Anharmonic zero-point energy of bismuthine

In dimensionless normal coordinates q ∈ ℝ⁶, without rotational and Coriolis terms, model bismuthine (SMILES [BiH3]) by H = Σωᵢ(pᵢ² + qᵢ²)/2 + V₃ + V₄ + 0.3Σqᵢ⁶, with pᵢ = −i∂ᵢ. In cm⁻¹, ω₁ = 1799 (Bi–H stretch), ω₂ = 1799 (Bi–H stretch), ω₃ = 1791 (Bi–H stretch), ω₄ = 770 (bend), ω₅ = 770 (bend) and ω₆ = 758 (bend), and

V₃ = −68q₁³ − 287(q₁²q₃ + q₂²q₃) + 204q₁q₂² − 38q₁q₄q₆ + 38q₂q₅q₆ − 96q₃³ + 37(q₃q₄² + q₃q₅²) + 48q₃q₆²,
V₄ = 10(q₁⁴ + q₂⁴) + 19q₁³q₃ + 21q₁²q₂² + 41(q₁²q₃² + q₂²q₃²) − 13(q₁²q₄² + q₂²q₅²) − 24(q₁²q₅² + q₂²q₄²) − 19(q₁²q₆² + q₂²q₆²) − 58q₁q₂²q₃ + 7.1q₃⁴ − 15(q₃²q₄² + q₃²q₅²) − 17q₃²q₆² + 0.36(q₄⁴ + q₅⁴) + 0.73q₄²q₅² + 0.7(q₄²q₆² + q₅²q₆²) + 0.35q₆⁴.

These are the leading terms, rounded, of a fit to B3LYP/def2-TZVPP gradients (dropping the other terms can break the symmetry), and the sextic wall is added by hand. Bound the lowest eigenvalue E. All claims are about this model, not about experiment.

Bounds, including any figure marked "at least", are rounded outwards (lower ones down, upper ones up), and the threshold for t is rounded up. Widths and percentages come from the printed numbers.

The wall is needed. Without it, the potential along q = t(1, 0, 0, 1, 0, 0) is 1284.5t² − 68t³ − 2.64t⁴, negative beyond t = 12.7, so a wave packet moved out there has arbitrarily low energy.

The harmonic ground state has energy 3843.5, plus ¾(20 + 7.1 + 0.72 + 0.35) + ¼(21 + 82 − 26 − 48 − 38 − 30 − 17 + 0.73 + 1.4) = 7.66 from V₄ and 3.375 from the wall. So E ≤ 3854.535. At second order, V₃'s mean slopes lower this by 370²/3582 = 38.22, and its three-quantum states by 11.99 (3.82 from q₁²q₃). The result, 3804.33, is no bound.

For polynomials Wᵢ(q), ‖(∂ᵢ + Wᵢ)ψ‖² ≥ 0 says that pᵢ² ≥ ∂ᵢWᵢ − Wᵢ². So E ≥ L if the potential plus Σωᵢ(∂ᵢWᵢ − Wᵢ²)/2 − L is a sum of squares. A semidefinite program finds W and Gram matrices of sizes 27, 23, 17 and 17, which are then made exact and checked. The slack is the distance from L to the best upper bound, 3805.98, relative to the 48.6 by which the harmonic state lies above that.

terms in Wᵢ | coefficients | L | slack | time
linear | 12 | 1875.4 | 3970% | 600 ms
linear, and qᵢ², qᵢ³ | 20 | 3320.2 | 1000% | 400 ms
any quadratic (without qᵢ³) | 46 | 3066.7 | 1520% | 600 ms
cubic in qᵢ and one other mode | 78 | 3767.3 | 80% | 400 ms
any cubic | 134 | 3795.5 | 22% | 700 ms

Ritz's method gives E ≤ 3817.14 with up to 2 quanta (28 states), 3806.08 with up to 4 quanta (210 states), 3805.99 with up to 6 quanta (924 states) and 3805.98 with up to 10 quanta (8008 states).

The last certificate's largest terms are

W₁ ≈ 0.995q₁ − 0.109q₁q₃ − 0.037q₁² + 0.026q₂²
W₂ ≈ 0.996q₂ − 0.11q₂q₃ + 0.084q₁q₂ + 0.011q₅q₆
W₃ ≈ 0.996q₃ − 0.147 − 0.052q₃² − 0.047q₁²
W₄ ≈ 0.989q₄ + 0.024q₃q₄ − 0.017q₂²q₄ − 0.012q₁q₆
W₅ ≈ 0.988q₅ + 0.024q₃q₅ − 0.019q₁²q₅ + 0.012q₂q₆
W₆ ≈ 0.986q₆ + 0.033q₃q₆ − 0.016q₁²q₆ + 0.013q₂q₅

To first order, −287q₁²q₃ calls for 2·(−287)/5389 = −0.11 as the coefficient of q₁q₃ in W₁; the optimum has −0.11. The dual program is a relaxation: it minimizes the energy over moments of q that obey just these inequalities. The next table gives the fall in L when one Wᵢ alone is kept linear, and uncertified moments for linear W / cubic W / the best Ritz state.

mode | loss | ⟨q⟩ | ⟨q²⟩ | ⟨q⁴⟩
1 (1799) | 84 | 0.019 / −2×10⁻⁵ / 2×10⁻⁵ | 1.009 / 0.518 / 0.514 | 25.62 / 0.68 / 0.79
2 (1799) | 150 | 0 | 1.120 / 0.517 / 0.514 | 32.85 / 0.68 / 0.79
3 (1791) | 92 | 0.111 / 0.209 / 0.205 | 0.850 / 0.561 / 0.554 | 20.65 / 0.81 / 0.94
4 (770) | 0.51 | 0 | 1.228 / 0.512 / 0.510 | 38.42 / 0.79 / 0.78
5 (770) | 0.50 | 0 | 1.212 / 0.512 / 0.510 | 37.27 / 0.79 / 0.78
6 (758) | 0.50 | 0 | 1.296 / 0.512 / 0.510 | 42.64 / 0.79 / 0.78

Of the first row's slack, the second row (one-mode terms) removes 75%, and the fourth (those and pairs of modes) 98%. For this model of bismuthine, 3795.5 ≤ E ≤ 3805.98, a width of 0.28% of E. The harmonic value 3843.5 is too high by at least 37, and the second-order one is not excluded. With the wall raised from 0.3, the same methods give [3803.7, 3813.5] (width 9.8) at 0.9 and [3821, 3838] (width 17) at 3.

Gaps and ratios use the printed bounds unless stated. Intermediate decimals and uncertified values are each rounded from full precision. The final lower bound is the row 'any cubic', and needs its whole certificate, not just the terms printed.